Raising a lower bound a few operators at a time: 6 electrons in 5 orbitals of the molecule NC=C=[SiH]O

The molecule C₂H₅NOSi (SMILES NC=C=[SiH]O, with its heavy atoms numbered from the left). Bond lengths in Å: C2–C3 1.34; C3–Si 1.77; Si–O 1.62. We keep 6 electrons in 5 localized RHF/6-31G orbitals, and freeze the other 40. Filled in the mean field: 1 = σ(Si–O), 2 = sp(C3), 3 = π(C2–C3–Si). Empty: 4 = π*(C2–C3), 5 = σ*(Si–O).

Let a_p and b_p remove an up and a down electron from orbital p, and E_pq = a_p†a_q + b_p†b_q. Then H = Σ h_pq E_pq + ½ Σ (pq|rs) (E_pq E_rs − δ_qr E_ps) is defined by these rounded integrals, with h_pq = h_qp and (pq|rs) = (qp|rs) = (rs|pq). Any others are set to zero. That can drop small repulsion integrals, apart from their mean field, which we add to h. With that and the rounding, this H is only a model of the active space. Energies are in millihartree.
h11 = −2693, h22 = −2104, h33 = −1885, h44 = −1461, h55 = −1535, h12 = −40, h13 = −10, h14 = −4, h15 = 77, h23 = 17, h24 = 32, h25 = 99, h34 = 252, h35 = −23, h45 = 12
(11|11) = 830, (11|22) = 229, (11|33) = 194, (11|44) = 165, (11|55) = 493, (22|22) = 544, (22|33) = 377, (22|44) = 364, (22|55) = 287, (33|33) = 404, (33|44) = 416, (33|55) = 241, (44|44) = 490, (44|55) = 211, (55|55) = 407
(12|12) = 2, (15|15) = 97, (23|23) = 29, (24|24) = 28, (25|25) = 38, (34|34) = 111, (35|35) = 7, (45|45) = 3
(11|12) = −4, (11|13) = 3, (11|14) = 4, (11|15) = −153, (11|23) = −6, (11|24) = −5, (11|25) = 39, (11|34) = −31, (11|35) = −10, (22|12) = −5, (22|15) = 22, (22|23) = −2, (22|24) = −15, (22|25) = −86, (22|34) = −96, (22|35) = 13, (22|45) = −7, (33|12) = −2, (33|15) = 19, (33|23) = 4, (33|25) = −43, (33|34) = −21, (33|35) = 15, (33|45) = −5, (44|12) = −3, (44|13) = −2, (44|14) = −2, (44|15) = 16, (44|23) = 11, (44|24) = 3, (44|25) = −49, (44|34) = 34, (44|35) = 18, (55|12) = 3, (55|15) = −35, (55|23) = −11, (55|24) = −2, (55|25) = 19, (55|34) = −43, (55|35) = −10, (55|45) = −3
(12|15) = 8, (12|25) = 5, (14|24) = −2, (14|34) = −2, (15|25) = −3, (15|34) = −5, (23|24) = −25, (23|34) = 7, (23|35) = −4, (23|45) = 7, (24|25) = 2, (24|34) = 11, (24|35) = 5, (24|45) = −7, (25|34) = 20, (25|35) = −9, (25|45) = 3, (34|35) = −2, (34|45) = 7, (35|45) = −3

E₀ is the lowest energy of this finite-basis H for N↑ = 3 up and N↓ = 3 down electrons. Write u_p = a_p†a_p and d_p = b_p†b_p for the occupations. ⟨H⟩ is linear in the moments, the expectation values of normal-ordered products, which make up the reduced density matrices (RDMs). As H is real, we can take the state to be real, so that a product and its adjoint have the same moment. We also average every state over exchanging up and down, so that ⟨d1⟩ = ⟨u1⟩ and so on. Minimizing ⟨H⟩ over all values of the moments that meet a chosen set of necessary conditions is a semidefinite program, and gives a lower bound (the variational 2-RDM method, or bootstrap).

The N-representability conditions that we impose are:
- Sum rules: ⟨(N↑ − 3)X⟩ = ⟨(N↓ − 3)X⟩ = 0, where X is 1, a_p†a_q or b_p†b_q.
- Box bounds: a product of occupations has a moment between 0 and 1, and any other moment is within ±0.5.
- ⟨A†A⟩ ≥ 0 for each single operator A that is a product of one or two creators or annihilators.
- The square O†O has ⟨O†O⟩ ≥ 0 for every real combination O of the operators in a chosen basis, so that their moment matrix ⟨A†B⟩ is positive semidefinite. It has a block for each way of changing N↑ and N↓, up to exchanging them: a†a (with b†b and 1), a†b, aa, ba, a†a†, a†b†, a and a†. Complete blocks give the P (pair), Q (hole pair) and G (particle–hole) conditions.

This H is small enough to diagonalize, so we do that first. To make a trial state, we take the main kets of the exact lowest state, and optimize and round their amplitudes. This trial state, which we don't normalize, gives an upper bound. In its kets, pq creates the singlet pair a_p†b_q† + a_q†b_p†, and pp creates a_p†b_p†.
ψ = 500|11 22 33⟩ − 71|11 22 44⟩ − 22|22 33 55⟩ − 14|11 33 55⟩ − 13|11 33 44⟩ − 10|11 25 34⟩ + 9|11 23 44⟩ + 6|11 22 34⟩ − 4|11 23 55⟩ − 4|11 24 35⟩ + 3|11 24 33⟩ + 3|11 25 33⟩ + 3|22 44 55⟩ − 2|11 22 55⟩ + 2|11 44 55⟩ − 2|12 33 55⟩ + 2|15 22 33⟩ + 2|15 22 34⟩
Its energy is U ≈ −8471.489, and its correlation energy, counted from its first ket, is 23. The orbitals hold 2.00, 2.00, 1.96, 0.04 and 0.01 electrons, each rounded separately. By the gap we mean U minus the lower bound, and by a gain or loss a rise or fall of the lower bound. We also solve with complete blocks beforehand, and use that bound and E₀ to judge our progress and decide when to stop.

We start with the operators that come nearest to annihilating ψ, those whose ⟨A†A⟩ in ψ is under 0.7 times its average over all states with this number and spin:
Block a†a: all but the constant, u1, u2, u3, a4†a1, a4†a2, a4†a3, a5†a1, a5†a2, a5†a3, d1, d2, d3, b4†b1, b4†b2, b4†b3, b5†b1, b5†b2 and b5†b3
Block a†b: all but a4†b1, a4†b2, a4†b3, a5†b1, a5†b2 and a5†b3
Block aa: all but a2a1, a3a1 and a3a2
Block ba: all but b1a1, b2a1, b3a1, b1a2, b2a2, b3a2, b1a3, b2a3 and b3a3
Block a†a†: all but a4†a5†
Block a†b†: all but a4†b4†, a4†b5†, a5†b4† and a5†b5†
Block a: a4, a5
Block a†: a1†, a2†, a3†
The bound is then −8903.

At each step we look for single operators or small groups that would rule out the current minimizer, and shortlist them, mainly by cheap estimates that use ψ. We try each candidate by solving again, and keep the one that raises the bound most per operator. Those that we show or work through are picked afterwards: the winner, and a sample that favours large gains and violations. Choices are made before rounding, and ties or very near ties are broken arbitrarily. Gains, losses and computed bounds follow from the rounded gaps, so a very small gain or loss shows as zero. Moments, matrix entries, weights and other diagnostics are each rounded from unrounded values, so they can disagree in the last digits, or show as zero when small. Numbers are computed in floating point unless they are called proved. Proved bounds are rounded outwards, and the windows between them come from the printed numbers, as do percentages. By the minimizer we mean the optimal moments, taken near their analytic centre if they aren't unique.

The dual solution is a certificate: it writes ⟨H⟩ as the bound plus nonnegative terms, such as weighted squares. A term's slack is its value in ψ, so the slacks add up to the gap and show where the bound, or ψ, falls short. In a tight certificate, an operator's square can therefore have a large weight only if the operator nearly annihilates ψ. A certificate's split into squares isn't unique, so squares that we quote in different places can come from different splits.

Step 1. The gap is 432. We try 31 candidates.
As a check, we then solve for each operator not yet in block a†a, with these gains: the constant → 12; u1 → 12; u2 → 12; u3 → 12; a4†a1 → 24; a4†a2 → 101; a4†a3 → 217; a5†a1 → 125; a5†a2 → 139; a5†a3 → 88; d1 → 12; d2 → 12; d3 → 12; b4†b1 → 24; b4†b2 → 101; b4†b3 → 217; b5†b1 → 125; b5†b2 → 139; b5†b3 → 88.
And for each not yet in block a†b: a4†b1 → 24; a4†b2 → 101; a4†b3 → 142; a5†b1 → 106; a5†b2 → 82; a5†b3 → 89.
And for each not yet in block aa: a2a1 → 4; a3a1 → 20; a3a2 → 40.
And for each not yet in block ba: b1a1 → 92; b2a1 → 14; b3a1 → 24; b1a2 → 14; b2a2 → 70; b3a2 → 98; b1a3 → 24; b2a3 → 98; b3a3 → 113.
And for each not yet in block a†b†: a4†b4† → 156; a4†b5† → 79; a5†b4† → 79; a5†b5† → 167.
And for each not yet in block a: a1 → 2; a2 → 2; a3 → 8.
The best of these is also the best of our candidates. We keep a4†a3, which moves an electron from π(C2–C3–Si) to π*(C2–C3). To see why b3†b4 and a4†a3 go together, note that b3†b4|11 22 44⟩ = a4†a3|11 22 33⟩. These kets have amplitudes −71 and 500 in ψ, so they cancel in b3†b4 + 0.14 a4†a3. Its square averages to 0.0010 in ψ, against 0.021 for b3†b4 alone. The new certificate has a4†a3 in the square of b3†b4 + 0.36 b2†b5 + 0.28 a1†a2 + 0.2 a4†a3 + …, with weight 554, and its cross terms with a4†a3 supply all of the coefficient 222 of ⟨a3†b3†b4a4⟩ in ⟨H⟩.

Step 2. The gap is 214.7. We try 26 candidates, and show 11.
Terms with most slack, taking at most one from each block: 194(0.5 + ⟨a1†b1†b5a5⟩) has 89; 76(0.5 + ⟨a2†b2†b5a5⟩) has 36.
(a) The minimizer has ⟨a1†b2†b5a5⟩ = 0.5 (0.00 in ψ; coefficient −12 in ⟨H⟩, counting every term with this moment), ⟨u2⟩ = 0.99, ⟨u5⟩ = 0.00, ⟨u1d5⟩ = 0.00 and ⟨u2d5⟩ = 0.00. For O = a1†b5 + 0.4 a5†b2,
⟨O†O⟩ = [⟨u5⟩ − ⟨u1d5⟩] + 0.16[⟨u2⟩ − ⟨u2d5⟩] − 0.8⟨a1†b2†b5a5⟩ = 0.00 + 0.16 − 0.40 = −0.24, against 0.16 in ψ.
Adding a5†b2 would constrain ⟨a2†b2†b5a5⟩, ⟨a2†b3†b5a5⟩, ⟨a2†b3†b5a4⟩, ⟨a1†b2†b5a5⟩ and ⟨a2†b2†b5a4⟩, whose box-bound terms have slack 36 + 18 + 10 + 6 + 4 = 74. It gains 73.3.
(b) The minimizer has ⟨d3a2†a5⟩ = −0.50 (0.01 in ψ; coefficient −172 in ⟨H⟩), ⟨a2†b3†b5a5⟩ = 0.5 (0.01 in ψ; coefficient −36 in ⟨H⟩), ⟨u2d3⟩ = 0.97, ⟨u3d5⟩ = 0.00, ⟨u5d5⟩ = 0.00 and ⟨d5a3†a5⟩ = 0.00. For O = b5a3 − b5a5 + 0.7 b2a3,
⟨O†O⟩ = ⟨u3d5⟩ + ⟨u5d5⟩ + 0.49⟨u2d3⟩ − 2⟨d5a3†a5⟩ + 1.4⟨d3a2†a5⟩ − 1.4⟨a2†b3†b5a5⟩ = 0.00 + 0.00 + 0.48 + 0.00 − 0.70 − 0.70 = −0.92, against 0.48 in ψ.
Adding b2a3 would constrain ⟨a2†b3†b5a5⟩ and ⟨a2†b3†b5a4⟩, whose box-bound terms have slack 18 + 10 = 28. It gains 28.8.
(c) The minimizer has ⟨a1†b2†b5a5⟩ = 0.5 (0.00 in ψ; coefficient −12 in ⟨H⟩) and ⟨a1†b1†b5a5⟩ = −0.5 (−0.04 in ψ; coefficient 194 in ⟨H⟩). For A = a1†b1†, B = a1†b2† and C = a5†b5†,
⟨A†A⟩ = 1 − 2⟨u1⟩ + ⟨u1d1⟩ = 0
⟨A†B⟩ = −⟨a1†a2⟩ + ⟨d1a1†a2⟩ = 0, ⟨B†B⟩ = 1 − ⟨u1⟩ − ⟨u2⟩ + ⟨u1d2⟩ = 0.00
⟨A†C⟩ = ⟨a1†b1†b5a5⟩ = −0.5, ⟨B†C⟩ = ⟨a1†b2†b5a5⟩ = 0.5, ⟨C†C⟩ = 1 − 2⟨u5⟩ + ⟨u5d5⟩ = 0.99
So O = A − B + 0.7C has ⟨O†O⟩ = −0.91, against 0.42 in ψ.
Adding a5†b5† would constrain ⟨a1†b1†b5a5⟩, ⟨a2†b2†b5a5⟩, ⟨a2†b3†b5a5⟩, ⟨a3†b3†b5a5⟩ and ⟨a1†b2†b5a5⟩, whose box-bound terms have slack 89 + 36 + 18 + 7 + 6 = 156. It gains 159.6.
Gains from other candidates: a5†a2 → 67.4; a5†a3 → 37.9; a4†b3 → 12.8; a3a1 and a3a2 → 4.0; b3a2 → 28.8; b3a3 → 9.4; a4†b5† → 17.5; a1 and a2 → 3.6.
We keep a5†b5†, which puts a pair into σ*(Si–O). Note that a1†b1†|22 33 55⟩ = a5†b5†|11 22 33⟩. These kets have amplitudes −22 and 500 in ψ, so they cancel in a1†b1† + 0.044 a5†b5†. Its square averages to 0.000003 in ψ, against 0.0019 for a1†b1† alone. The new certificate has a5†b5† in the square of a1†b1† + 0.39 a2†b2† + 0.1 a5†b5† − 0.09 a2†b3† + …, with weight 1012, and its cross terms with a5†b5† supply all of the coefficient 194 of ⟨a1†b1†b5a5⟩ in ⟨H⟩.

In tables, O combines the new operators, and perhaps some already in the basis, so that its square has a negative average at the minimizer.

Step 3. The gap is 55.1. We try 24 candidates, and show 7.
Terms with most slack: 56(0.5 + ⟨a2†b2†b4a4⟩) has 27; 20(0.5 + ⟨a2†b3†b5a4⟩) has 10.
The off-diagonal moments that lower the minimizer's energy most, relative to ψ, are ⟨a2†b2†b4a4⟩ = −0.5 (−0.03 in ψ; coefficient 56 in ⟨H⟩), ⟨a2†b3†b5a4⟩ = −0.5 (−0.01 in ψ; coefficient 20 in ⟨H⟩) and ⟨a2†b3†b4a5⟩ = −0.09 (−0.02 in ψ; coefficient 80 in ⟨H⟩).
The minimizer has ⟨a2†b3†b5a4⟩ = −0.5 (−0.01 in ψ; coefficient 20 in ⟨H⟩), ⟨u2d3⟩ = 0.97 and ⟨u4d5⟩ = 0.01. For O = b4a5 + 0.4 b2a3,
⟨O†O⟩ = ⟨u4d5⟩ + 0.16⟨u2d3⟩ + 0.8⟨a2†b3†b5a4⟩ = 0.01 + 0.16 − 0.40 = −0.23, against 0.15 in ψ.
Adding b2a3 would constrain ⟨a2†b3†b5a4⟩, whose box-bound term has slack 10. It gains 8.2.
Other candidates:
add | O | ⟨O†O⟩ | in ψ | gain
a4†a2 | b1†b4 − b3†b5 − 0.7 a4†a2 | −0.93 | 0.47 | 42.7
b4†b2 | a1†a4 − a3†a5 − 0.7 b4†b2 | −0.93 | 0.47 | 41.8
a4†b3 | a2†b5 − 0.4 a4†b3 | −0.24 | 0.15 | 11.5
a5†b2 | a2†b4 − 0.4 a5†b2 | −0.24 | 0.16 | 12.3
b2a2 | b4a4 + b5a4 + 0.7 b2a2 | −0.90 | 0.48 | 27.1
a4†b4† | a1†b2† + a2†b1† − 0.8 a4†b4† | −1.0 | 0.63 | 32.9
We keep a4†a2, which moves an electron from sp(C3) to π*(C2–C3).

If a square averages to −v at the minimizer, forcing it up to zero should raise the bound by about kv²/2, where k is its stiffness. A new operator often gains more than that, since it allows other squares too. One extra solve gives the stiffness of every square: 1/k = gᵀ(∇²Φ)⁻¹g, where g is the gradient of that average with respect to the independent moments, and Φ = −μ Σ log det is the interior-point solver's barrier, summed over the blocks and scalar inequalities, at the central path's point with μ = gap/200. These estimates can be a poor guide, so we leave them out at steps where box bounds account for much of the gap.

Step 4. The gap is 12.43. We try 29 candidates, and show 9.
Slack in each block or other part of the certificate, leaving out any that rounds to zero: a†a 5.8, a†b 0.8, ba 1.8, a†a† 0.6, a†b† 3.4.
Terms with most slack: the square of a2†b2† + 0.87 a1†b1† − 0.2 a2†b3† − 0.2 a3†b2† + … with weight 281 has 3.1; the square of b3†b4 + 0.39 b2†b5 + 0.25 a2†a5 + 0.21 a4†a3 + … with weight 509 has 2.9.
(a) The minimizer has ⟨u3d3⟩ = 0.950 (0.978 in ψ), ⟨u3⟩ = 0.972, ⟨u4⟩ = 0.03, ⟨u4d4⟩ = 0.00 and ⟨a3†b3†b4a4⟩ = −0.157. For O = a3†b3† + 0.2 a4†b4†,
⟨O†O⟩ = [1 − 2⟨u3⟩ + ⟨u3d3⟩] + 0.04[1 − 2⟨u4⟩ + ⟨u4d4⟩] + 0.4⟨a3†b3†b4a4⟩ = 0.0060 + 0.0376 − 0.0628 = −0.0192, against 0.0033 in ψ.
Adding a4†b4† would give the enlarged matrix the lowest eigenvalue −0.032, whose eigenvector's square has stiffness 6000, which suggests a gain of 3.1. It gains 4.00.
(b) The minimizer has ⟨a3†b3†b4a4⟩ = −0.157 (−0.139 in ψ; coefficient 222 in ⟨H⟩) and ⟨a3†b4†b3a4⟩ = −0.008 (0.001 in ψ; coefficient 222 in ⟨H⟩). For A = b3†b4, B = a3†a4, C = a4†a3 and D = u2,
⟨A†A⟩ = ⟨u4⟩ − ⟨u3u4⟩ = 0.02816
⟨A†B⟩ = ⟨a3†b4†b3a4⟩ = −0.0078, ⟨B†B⟩ = ⟨u4⟩ − ⟨u3u4⟩ = 0.0282
⟨A†C⟩ = ⟨a3†b3†b4a4⟩ = −0.1570, ⟨B†C⟩ = 0, ⟨C†C⟩ = ⟨u3⟩ − ⟨u3u4⟩ = 0.968
⟨A†D⟩ = ⟨d2a3†a4⟩ = 0.0269, ⟨B†D⟩ = ⟨u2a3†a4⟩ = 0.023, ⟨C†D⟩ = ⟨u2a3†a4⟩ = 0.023, ⟨D†D⟩ = ⟨u2⟩ = 0.99
So O = A + 0.3B + 0.16C − 0.04D has ⟨O†O⟩ = −0.00086, against 0.0040 in ψ.
Adding u2 would give eigenvalue −0.0017 and stiffness 80000, so we expect 0.12. It gains 0.30.
Gains from other candidates: a5†a2 → 2.61; b4†b3 → 1.49; a4†b2 and a5†b3 → 1.83; a5†b3 → 0.43; b2a2 → 1.85; b3a3 → 2.60; a4†b5† and a5†b4† → 1.02.
We keep a4†b4†, which puts a pair into π*(C2–C3). Note that a3†b3†|11 22 44⟩ = a4†b4†|11 22 33⟩. These kets have amplitudes −71 and 500 in ψ, so they cancel in a3†b3† + 0.14 a4†b4†. Its square averages to 0.00002 in ψ, against 0.020 for a3†b3† alone. The new certificate has a4†b4† in the square of a3†b3† + 0.32 a2†b2† + 0.15 a4†b4† − 0.06 a2†b4† + …, with weight 355, and its cross terms with a4†b4† supply 108 of the coefficient 222 of ⟨a3†b3†b4a4⟩ in ⟨H⟩.

Step 5. The gap is 8.43. We try 28 candidates, and show 11.
Slack by part: a†a 3.7, a†b 1.0, ba 0.9, a†a† 0.5, a†b† 2.3.
Terms with most slack: the square of b3†b4 + 0.93 b2†b5 + 0.67 a2†a5 − 0.37 b1†b2 + … with weight 150 has 2.1; the square of a1†b1† + 0.87 a2†b2† − 0.22 a2†b3† − 0.22 a3†b2† + … with weight 384 has 2.0.
(a) The minimizer has ⟨a2†b3†b4a5⟩ = −0.09 (−0.02 in ψ; coefficient 80 in ⟨H⟩) and ⟨u2d3⟩ = 0.969 (0.977 in ψ). For A = a3†b2† and B = a4†b5†,
⟨A†A⟩ = 1 − ⟨u2⟩ − ⟨u3⟩ + ⟨u2d3⟩ = 0.0016
⟨A†B⟩ = ⟨a2†b3†b4a5⟩ = −0.087, ⟨B†B⟩ = 1 − ⟨u4⟩ − ⟨u5⟩ + ⟨u4d5⟩ = 0.98
So O = A + 0.1B has ⟨O†O⟩ = −0.0060, against 0.0067 in ψ.
Adding a4†b5† would give eigenvalue −0.011 and stiffness 24000, so we expect 1.5. It gains 2.39.
(b) The minimizer has ⟨a2†b3†b4a5⟩ = −0.09 (−0.02 in ψ; coefficient 80 in ⟨H⟩) and ⟨a2†b2†b5a5⟩ = −0.08 (−0.03 in ψ; coefficient 76 in ⟨H⟩). For A = b3†b4, B = b2†b5, C = a4†a3 and D = a5†a2,
⟨A†A⟩ = ⟨u4⟩ − ⟨u3u4⟩ = 0.022
⟨A†B⟩ = −⟨a2†a4†a5a3⟩ = 0.0114, ⟨B†B⟩ = ⟨u5⟩ − ⟨u2u5⟩ = 0.010
⟨A†C⟩ = ⟨a3†b3†b4a4⟩ = −0.138, ⟨B†C⟩ = ⟨a2†b3†b4a5⟩ = −0.087, ⟨C†C⟩ = ⟨u3⟩ − ⟨u3u4⟩ = 0.98
⟨A†D⟩ = ⟨a2†b3†b4a5⟩ = −0.087, ⟨B†D⟩ = ⟨a2†b2†b5a5⟩ = −0.077, ⟨C†D⟩ = −⟨a2†a4†a5a3⟩ = 0.01, ⟨D†D⟩ = ⟨u2⟩ − ⟨u2u5⟩ = 0.99
So O = A + 0.9B + 0.2C + 0.2D has ⟨O†O⟩ = −0.019, against 0.027 in ψ.
Adding a5†a2 would give eigenvalue −0.015 and stiffness 23000, so we expect 2.6. It gains 2.47.
Gains from other candidates: b5†b1 → 0.15; b5†b2 → 0.95; a4†b3 and a5†b2 → 1.34; a5†b3 → 0.53; b1a1 → 0.52; b2a2 → 0.85; b3a3 → 2.14; a4†b5† and a5†b4† → 2.65; a5†b4† → 2.39.
We keep a5†a2, which moves an electron from sp(C3) to σ*(Si–O).

Step 6. The gap is 5.96. We try 29 candidates, and show 12.
(a) The minimizer has ⟨a2†b3†b5a4⟩ = −0.06 (−0.01 in ψ; coefficient 20 in ⟨H⟩). For A = a2†b5, B = a3†b4 and C = a4†b3,
⟨A†A⟩ = ⟨u5⟩ − ⟨u2d5⟩ = 0.004
⟨A†B⟩ = −⟨a2†b4†b5a3⟩ = 0.001, ⟨B†B⟩ = ⟨u4⟩ − ⟨u3d4⟩ = 0.019
⟨A†C⟩ = −⟨a2†b3†b5a4⟩ = 0.062, ⟨B†C⟩ = −⟨a3†b3†b4a4⟩ = 0.140, ⟨C†C⟩ = ⟨u3⟩ − ⟨u3d4⟩ = 0.97
So O = A + B − 0.2C has ⟨O†O⟩ = −0.017, against 0.0041 in ψ.
Adding a4†b3 would give eigenvalue −0.0088 and stiffness 1200, so we expect 0.05. It gains 0.52.
(b) The minimizer has ⟨a2†b3†b5a4⟩ = −0.06 (−0.01 in ψ; coefficient 20 in ⟨H⟩) and ⟨u2d3⟩ = 0.973 (0.977 in ψ). For A = a3†b2† and B = a5†b4†,
⟨A†A⟩ = 1 − ⟨u2⟩ − ⟨u3⟩ + ⟨u2d3⟩ = 0.0010
⟨A†B⟩ = ⟨a2†b3†b5a4⟩ = −0.062, ⟨B†B⟩ = 1 − ⟨u4⟩ − ⟨u5⟩ + ⟨u4d5⟩ = 0.98
So O = A + 0.06B has ⟨O†O⟩ = −0.0029, against 0.0034 in ψ.
Adding a5†b4† would give eigenvalue −0.0053 and stiffness 40000, so we expect 0.56. It gains 0.90.
(c) The minimizer has ⟨u4d4⟩ = 0.0131 (0.021 in ψ), ⟨u3d3⟩ = 0.98 and ⟨a3†b3†b4a4⟩ = −0.140. For O = b4a4 + 0.14 b3a3,
⟨O†O⟩ = ⟨u4d4⟩ + 0.0196⟨u3d3⟩ + 0.28⟨a3†b3†b4a4⟩ = 0.0131 + 0.0192 − 0.0392 = −0.0069, against 0.0013 in ψ.
Adding b3a3 would give eigenvalue −0.0076 and stiffness 22000, so we expect 0.64. It gains 1.06.
Gains from other candidates: u1 → 0.07; b4†b2 → 0.31; b4†b3 → 1.02; b5†b2 → 0.91; a4†b3 and a5†b2 → 0.82; a5†b3 → 0.07; b2a2 → 0.42; b2a3 → 0.04; a4†b5† → 0.90.
We keep b3a3, which takes a pair from π(C2–C3–Si). Note that b4a4|11 22 44⟩ = b3a3|11 22 33⟩. These kets have amplitudes −71 and 500 in ψ, so they cancel in b4a4 + 0.14 b3a3. Its square averages to 0.0013 in ψ, against 0.021 for b4a4 alone. The new certificate has b3a3 in the square of b4a4 + 0.28 b4a3 + 0.28 b3a4 + 0.13 b3a3 + …, with weight 221, and its cross terms with b3a3 supply 57 of the coefficient 222 of ⟨a3†b3†b4a4⟩ in ⟨H⟩.

Step 7. The gap is 4.90. We try 30 candidates, and show 10.
Slack by part: a†a 2.14, a†b 0.48, ba 0.84, a†a† 0.16, a†b† 1.28.
Off the diagonal, the energy is lowered most by ⟨d1a1†a5⟩ = 0.008 (0.004 in ψ; coefficient −612 in ⟨H⟩), ⟨a1†b1†b5a5⟩ = −0.057 (−0.044 in ψ; coefficient 194 in ⟨H⟩) and ⟨a2†b2†b5a5⟩ = −0.056 (−0.028 in ψ; coefficient 76 in ⟨H⟩).
add | lowest eigenvector of the enlarged matrix | eigenvalue −v | eigenvector's square in ψ | k | kv²/2 | gain
b4†b3 | 0.7 b2†b5 + 0.7 a3†a4 + 0.2 b3†b4 + 0.1 b4†b3 + … | −0.0049 | 0.0035 | 48000 | 0.58 | 0.76
b5†b2 | 0.7 b3†b4 + 0.6 a2†a5 − 0.2 a3†a5 + 0.07 b5†b2 + … | −0.0048 | 0.0031 | 54000 | 0.62 | 0.77
a4†b3 | 0.8 a2†b5 + 0.6 a3†b4 + 0.1 a4†b4 − 0.1 a4†b3 + … | −0.0072 | 0.0022 | 680 | 0.02 | 0.40
a4†b3, a5†b2 | 0.7 a2†b5 + 0.6 a3†b4 − 0.1 a4†b3 − 0.1 a3†b5 + … | −0.013 | 0.0041 | 5400 | 0.46 | 0.84
b1a1 | b5a5 − 0.1 b5a1 − 0.1 b1a5 + 0.06 b1a1 + … | −0.0032 | 0.0011 | 9300 | 0.05 | 0.73
b1a1, b2a2 | 0.9 b5a5 + 0.2 b4a4 − 0.1 b5a1 − 0.1 b1a5 + … | −0.0066 | 0.0011 | 1400 | 0.03 | 1.60
b2a2 | 0.9 b5a5 + 0.4 b4a4 − 0.08 b5a1 + 0.06 b2a2 + … | −0.0037 | 0.0024 | 75000 | 0.51 | 0.66
b2a3 | 0.7 b5a5 − 0.5 b4a4 − 0.4 b4a5 − 0.05 b2a3 + … | −0.0013 | 0.0028 | 55000 | 0.05 | 0.12
a4†a5† | 0.7 a3†a4† + 0.6 a2†a3† − 0.3 a1†a3† − 0.05 a4†a5† + … | −0.00084 | 0.0016 | 110000 | 0.04 | 0.06
a4†b5†, a5†b4† | 0.7 a2†b3† + 0.7 a3†b2† + 0.2 a2†b2† + 0.1 a3†b4† + … | −0.0063 | 0.0034 | 520 | 0.01 | 0.83
We keep b1a1 and b2a2. Note that b5a5|22 33 55⟩ = b1a1|11 22 33⟩. These kets have amplitudes −22 and 500 in ψ, so they cancel in b5a5 + 0.044 b1a1. Its square averages to 0.0010 in ψ, against 0.0029 for b5a5 alone. The new certificate has b1a1 in the square of b5a5 + 0.13 b5a2 + 0.13 b2a5 + 0.05 b1a1 + …, with weight 364, and its cross terms with b1a1 supply 37 of the coefficient 194 of ⟨a1†b1†b5a5⟩ in ⟨H⟩.

Step 8. The gap is 3.30. We try 30 candidates.
Slack by part: a†a 1.72, a†b 0.39, ba 0.37, a†a† 0.14, a†b† 0.68.
Terms with most slack: the square of b3†b4 + 0.8 b2†b5 + 0.69 a2†a5 − 0.31 a1†a5 + … with weight 185 has 0.8; the square of a1†b1† + 0.48 a2†b2† − 0.3 a2†b3† − 0.3 a3†b2† + … with weight 399 has 0.33.
Off the diagonal, the energy is lowered most by ⟨d2a3†a4⟩ = 0.016 (0.010 in ψ; coefficient −384 in ⟨H⟩), ⟨a2†a3†a5a4⟩ = 0.039 (0.012 in ψ; coefficient −60 in ⟨H⟩) and ⟨d2a2†a5⟩ = 0.010 (0.005 in ψ; coefficient −344 in ⟨H⟩).
As a check, we then solve for each operator not yet in block a†a, with these gains: the constant → 0.10; u1 → 0.09; u2 → 0.12; u3 → 0.10; a4†a1 → 0.01; a5†a1 → 0.21; a5†a3 → 0.29; d1 → 0.10; d2 → 0.11; d3 → 0.11; b4†b1 → 0.01; b4†b2 → 0.34; b4†b3 → 0.43; b5†b1 → 0.25; b5†b2 → 0.55; b5†b3 → 0.30.
And for each not yet in block a†b: a4†b1 → 0.00; a4†b2 → 0.01; a4†b3 → 0.26; a5†b1 → 0.02; a5†b2 → 0.02; a5†b3 → 0.03.
And for each not yet in block ba: b2a1 → 0.05; b3a1 → 0.01; b1a2 → 0.05; b3a2 → 0.26; b1a3 → 0.01; b2a3 → 0.26.
And for each not yet in block a†a†: a4†a5† → 0.05.
And for each not yet in block a†b†: a4†b5† → 0.34; a5†b4† → 0.34.
The best of these is also the best of our candidates. We keep b5†b2, which moves an electron from sp(C3) to σ*(Si–O).

Step 9. The gap is 2.753. We try 29 candidates, and show 8.
(a) The minimizer has ⟨a2†a4⟩ = 0.010 (0.005 in ψ; coefficient 128 in ⟨H⟩) and ⟨a2†b3†b5a4⟩ = −0.05 (−0.01 in ψ; coefficient 20 in ⟨H⟩). For A = a2†b3†, B = a4†b3†, C = a4†b5† and D = a4†b4†,
⟨A†A⟩ = 1 − ⟨u2⟩ − ⟨u3⟩ + ⟨u2d3⟩ = 0.0019
⟨A†B⟩ = −⟨a2†a4⟩ + ⟨d3a2†a4⟩ = 0.0003, ⟨B†B⟩ = 1 − ⟨u3⟩ − ⟨u4⟩ + ⟨u3d4⟩ = 0.0012
⟨A†C⟩ = ⟨a2†b3†b5a4⟩ = −0.045, ⟨B†C⟩ = −⟨a3†a5⟩ + ⟨d4a3†a5⟩ = −0.017, ⟨C†C⟩ = 1 − ⟨u4⟩ − ⟨u5⟩ + ⟨u4d5⟩ = 0.97
⟨A†D⟩ = ⟨a2†b3†b4a4⟩ = −0.021, ⟨B†D⟩ = −⟨a3†a4⟩ + ⟨d4a3†a4⟩ = −0.021, ⟨C†D⟩ = −⟨a4†a5⟩ + ⟨d4a4†a5⟩ = 0.00, ⟨D†D⟩ = 1 − 2⟨u4⟩ + ⟨u4d4⟩ = 0.98
So O = A + 0.6B + 0.06C + 0.03D has ⟨O†O⟩ = −0.0016, against 0.0034 in ψ.
Adding a4†b5† would give eigenvalue −0.0026 and stiffness 1500, so we expect 0.005. It gains 0.356.
(b) The minimizer has ⟨a2†b3†b5a4⟩ = −0.05 (−0.01 in ψ; coefficient 20 in ⟨H⟩). For A = b2†b4, B = b2†b5 and C = a5†a3,
⟨A†A⟩ = ⟨u4⟩ − ⟨u2u4⟩ = 0.00266
⟨A†B⟩ = ⟨a4†a5⟩ − ⟨u2a4†a5⟩ = 0.00090, ⟨B†B⟩ = ⟨u5⟩ − ⟨u2u5⟩ = 0.0030
⟨A†C⟩ = ⟨a2†b3†b5a4⟩ = −0.0451, ⟨B†C⟩ = ⟨a2†b3†b5a5⟩ = 0.020, ⟨C†C⟩ = ⟨u3⟩ − ⟨u3u5⟩ = 0.98
So O = A − 0.6B + 0.06C has ⟨O†O⟩ = −0.00066, against 0.0034 in ψ.
Adding a5†a3 would give eigenvalue −0.0021 and stiffness 950, so we expect 0.002. It gains 0.302.
Gains from other candidates: u2 → 0.242; a5†a1 → 0.301; a5†a1, d2 and b4†b3 → 0.993; a4†b3 → 0.321; a4†b3 and a5†b2 → 0.436; b3a2 and b2a3 → 0.460.
We keep a4†b5†, which puts a pair into π*(C2–C3) and σ*(Si–O).

Step 10. The gap is 2.397. We try 30 candidates, and show 9.
Terms with most slack: the square of b3†b4 + 0.71 b2†b5 + 0.69 a2†a5 − 0.39 a1†a5 + … with weight 178 has 0.5; the square of a2†b3† − 0.85 a1†b1† + 0.64 a4†b3† − 0.64 a2†b4† + … with weight 107 has 0.34.
(a) The minimizer has ⟨a1†a3†a5a4⟩ = −0.028 (−0.004 in ψ; coefficient 20 in ⟨H⟩) and ⟨u1u5⟩ = 0.0025 (0.0016 in ψ). For A = b1†b5, B = a5†a1, C = b4†b3 and D = u2,
⟨A†A⟩ = ⟨u5⟩ − ⟨u1u5⟩ = 0.00252
⟨A†B⟩ = ⟨a1†b1†b5a5⟩ = −0.0489, ⟨B†B⟩ = ⟨u1⟩ − ⟨u1u5⟩ = 0.99
⟨A†C⟩ = −⟨a1†a3†a5a4⟩ = 0.0275, ⟨B†C⟩ = ⟨a1†b4†b3a5⟩ = 0.00, ⟨C†C⟩ = ⟨u3⟩ − ⟨u3u4⟩ = 0.98
⟨A†D⟩ = ⟨d2a1†a5⟩ = 0.004, ⟨B†D⟩ = ⟨u2a1†a5⟩ = 0.00, ⟨C†D⟩ = ⟨d2a3†a4⟩ = 0.02, ⟨D†D⟩ = ⟨u2⟩ = 1.00
So O = A + 0.05B − 0.03C − 0.004D has ⟨O†O⟩ = −0.00067, against 0.00074 in ψ.
Adding u2, a5†a1 and b4†b3 would give eigenvalue −0.0034 and stiffness 68000, so we expect 0.39. They gain 0.934, and separately they gain 0.182, 0.308 and 0.068.
(b) The minimizer has ⟨a2†b3†b5a4⟩ = −0.029 (−0.008 in ψ; coefficient 20 in ⟨H⟩). For A = a3†b4, B = a2†b5 and C = a4†b3,
⟨A†A⟩ = ⟨u4⟩ − ⟨u3d4⟩ = 0.0205
⟨A†B⟩ = −⟨a2†b4†b5a3⟩ = 0.0012, ⟨B†B⟩ = ⟨u5⟩ − ⟨u2d5⟩ = 0.0020
⟨A†C⟩ = −⟨a3†b3†b4a4⟩ = 0.140, ⟨B†C⟩ = −⟨a2†b3†b5a4⟩ = 0.029, ⟨C†C⟩ = ⟨u3⟩ − ⟨u3d4⟩ = 0.98
So O = A + 0.9B − 0.17C has ⟨O†O⟩ = −0.0039, against 0.0019 in ψ.
Adding a4†b3 would give eigenvalue −0.0027 and stiffness 24000, so we expect 0.087. It gains 0.091.
Gains from other candidates: a5†a1 → 0.308; a5†a1 and b4†b3 → 0.523; a5†a3 → 0.139; d3 → 0.172; b1a2 → 0.029; b3a2 and b2a3 → 0.294; a5†b4† → 0.204.
We keep u2, a5†a1 and b4†b3.

Step 11. The gap is 1.463. We try 29 candidates, and show 11.
Terms with most slack: the square of a2†b3† + 0.7 a3†b2† + 0.64 a4†b3† − 0.59 a3†b4† + … with weight 126 has 0.22; the square of b5a5 − 0.78 b4a4 − 0.19 b4a3 − 0.19 b3a4 + … with weight 160 has 0.19.
(a) The minimizer has ⟨a3†b3†b4a4⟩ = −0.13969 (−0.1387 in ψ; coefficient 222 in ⟨H⟩), ⟨a2†b3†b4a4⟩ = −0.0210 (−0.0176 in ψ; coefficient 44 in ⟨H⟩), ⟨u2d2⟩ = 1.00, ⟨u2d3⟩ = 0.98, ⟨u3d3⟩ = 0.9773, ⟨u4d4⟩ = 0.02090, ⟨d2a2†a3⟩ = 0.00, ⟨d3a2†a3⟩ = −0.001, ⟨a2†b2†b3a3⟩ = 0.004 and ⟨a2†b2†b4a4⟩ = −0.0266. For O = b4a4 + 0.14 b3a3 + 0.03 b2a2 + 0.02 b3a2,
⟨O†O⟩ = ⟨u4d4⟩ + 0.0196⟨u3d3⟩ + 0.0009⟨u2d2⟩ + 0.0004⟨u2d3⟩ + 0.28⟨a3†b3†b4a4⟩ + 0.06⟨a2†b2†b4a4⟩ + 0.04⟨a2†b3†b4a4⟩ + 0.0084⟨a2†b2†b3a3⟩ + 0.0056⟨d3a2†a3⟩ + 0.0012⟨d2a2†a3⟩ = 0.041347 (diagonal) − 0.041521 (cross terms) = −0.000174, against 0.00040 in ψ.
Adding b3a2 would give eigenvalue −0.00085 and stiffness 230000, so we expect 0.083. It gains 0.129.
(b) The minimizer has ⟨a2†b3†b5a4⟩ = −0.028 (−0.008 in ψ; coefficient 20 in ⟨H⟩). For A = a3†b4, B = a2†b5 and C = a4†b3,
⟨A†A⟩ = ⟨u4⟩ − ⟨u3d4⟩ = 0.0207
⟨A†B⟩ = −⟨a2†b4†b5a3⟩ = 0.0016, ⟨B†B⟩ = ⟨u5⟩ − ⟨u2d5⟩ = 0.0022
⟨A†C⟩ = −⟨a3†b3†b4a4⟩ = 0.1397, ⟨B†C⟩ = −⟨a2†b3†b5a4⟩ = 0.028, ⟨C†C⟩ = ⟨u3⟩ − ⟨u3d4⟩ = 0.98
So O = A + 0.9B − 0.17C has ⟨O†O⟩ = −0.0024, against 0.0019 in ψ.
Adding a4†b3 would give eigenvalue −0.0020 and stiffness 21000, so we expect 0.042. It gains 0.047.
Gains from other candidates: the constant → 0.044; a5†a3 → 0.102; d3 → 0.072; a4†b2, a4†b3 and a5†b2 → 0.168; a4†b3, a5†b1 and a5†b2 → 0.146; a4†b3 and a5†b2 → 0.132; b3a2 and b2a3 → 0.234; b2a3 → 0.129; a5†b4† → 0.095.
We keep b3a2, which takes a pair from sp(C3) and π(C2–C3–Si).

Step 12. The gap is 1.334. We try 29 candidates, and show 10.
Off the diagonal, the energy is lowered most by ⟨a2†b2†b5a5⟩ = −0.036 (−0.028 in ψ; coefficient 76 in ⟨H⟩), ⟨a3†a5⟩ = 0.005 (0.000 in ψ; coefficient −92 in ⟨H⟩) and ⟨a2†b3†b5a4⟩ = −0.030 (−0.008 in ψ; coefficient 20 in ⟨H⟩).
add | eigenvector | −v | in ψ | k | kv²/2 | gain
u1, d1 | 0.6 u1 − 0.5 d1 − 0.4 d4 + 0.3 u4 + … | −0.00069 | 0.00027 | 100000 | 0.024 | 0.060
a5†a3 | 0.8 b2†b4 + 0.4 b3†b5 − 0.3 b2†b5 + 0.03 a5†a3 + … | −0.00059 | 0.00071 | 350000 | 0.061 | 0.101
d1 | 0.5 b3†b4 + 0.3 a3†a4 − 0.3 b1†b2 + 0.2 d1 + … | −0.00021 | 0.00054 | 630000 | 0.014 | 0.022
b4†b2 | 0.6 b1†b5 − 0.5 a2†a4 − 0.3 a3†a5 − 0.03 b4†b2 + … | −0.00028 | 0.00034 | 310000 | 0.012 | 0.018
b5†b1 | 0.7 a1†a5 − 0.4 b2†b4 − 0.4 b3†b5 + 0.04 b5†b1 + … | −0.00027 | 0.00034 | 230000 | 0.008 | 0.011
a4†b3 | 0.7 a3†b4 + 0.6 a2†b5 − 0.2 a1†b5 − 0.1 a4†b3 + … | −0.0028 | 0.0013 | 20000 | 0.078 | 0.099
a4†b3, a5†b1, a5†b2 | 0.7 a3†b4 + 0.6 a2†b5 − 0.3 a1†b5 − 0.2 a3†b5 + … | −0.0056 | 0.0011 | 7800 | 0.12 | 0.211
a4†b3, a5†b2 | 0.7 a3†b4 + 0.7 a2†b5 − 0.2 a3†b5 − 0.2 a1†b5 + … | −0.0050 | 0.0011 | 13000 | 0.16 | 0.197
b2a3 | 0.6 b4a4 − 0.5 b5a5 + 0.5 b5a4 + 0.04 b2a3 + … | −0.0010 | 0.00067 | 120000 | 0.060 | 0.105
a5†b4† | 0.6 a2†b3† + 0.6 a3†b2† − 0.2 a3†b3† + 0.04 a5†b4† + … | −0.0013 | 0.0011 | 120000 | 0.10 | 0.105
We keep b2a3, which takes a pair from sp(C3) and π(C2–C3–Si).

Steps 13 and 14, showing only what we keep:
step | gap | add | O | ⟨O†O⟩ | in ψ | gain
13 | 1.229 | a4†b3 | a2†b5 + a3†b4 − 0.2 a4†b3 | −0.0048 | 0.0041 | 0.122
14 | 1.107 | d3 | (no short one found with round coefficients and a sizeable violation) | – | – | 0.091

With 17 operators added, the bound is −8472.505 and the gap is 1.016. We stop here, because little is left to gain in this way.

To judge what completing one block would gain, we can add up kv²/2 over the negative eigenvectors that it would have at the last minimizer:
block | lowest eigenvalue | Σ kv²/2 | gain
a†a | −0.00050 | 0.075 | 0.130
a†b | −0.0015 | 0.079 | 0.126
aa | 0.0008 | 0 | 0.000
ba | −0.00025 | 0.025 | 0.051
a†a† | −0.000082 | 0.005 | 0.012
a†b† | −0.00030 | 0.008 | 0.007
Completing every block, which gives all of P, Q and G, would leave a gap of 0.718. Adding the T1 and T2 conditions as well, ⟨O†O + OO†⟩ ≥ 0 for every cubic O, would leave 0.134.

Call an orbital full if it holds over 1.5 electrons in ψ, empty if under 0.5, and otherwise half-full. This is what the bound loses when a whole class of operators is taken out of the basis, leaving aside the constant and any linear operators:
takes electrons from | puts them into | operators | loss
full | full | 23 | 1.260
empty | full | 18 | 43.6
full | empty | 7 | 43.2
empty | empty | 12 | 0.627
empty, full | – | 18 | 0.187
empty, empty | – | 5 | 1.610
full, full | – | 5 | 1.603
– | full, full | 12 | 12.45
– | empty, full | 18 | 2.08
– | empty, empty | 3 | 4.10

The sum-of-squares certificate for the conditions that we chose, rounded to rational numbers and verified in exact arithmetic, proves E₀ ≥ −8472.505. These are some of its main squares:
weight | operator | slack
995 | a1†b1† − 0.15 a5†b1† − 0.15 a1†b5† + 0.06 a2†b2† + … | 0.02
646 | b1†b5 − 0.24 a2†a5 − 0.15 b1†b2 + 0.12 a2†a1 + … | 0.05
427 | b5a5 + 0.12 b5a2 + 0.12 b2a5 − 0.1 b5a1 + … | 0.09
326 | b3†b4 + 0.52 a3†a4 + 0.25 b2†b4 − 0.22 u2 + … | 0.14
248 | a2†b2† + 0.32 a3†b3† − 0.27 a4†b3† − 0.18 a5†b2† + … | 0.03
184 | b4a4 + 0.18 b4a3 + 0.18 b3a4 + 0.14 b3a3 + … | 0.03
Since a1†b1† puts an electron into the nearly full σ(Si–O), it nearly annihilates ψ, and its square averages to only 0.0019 there.

With the trial state, we have proved −8472.505 ≤ E₀ ≤ −8471.488, a window of 1.017, or 4.4% of ψ's correlation energy. Our earlier diagonalization gave E₀ ≈ −8471.622, so the lower bound is off by 0.883 and the upper by 0.134.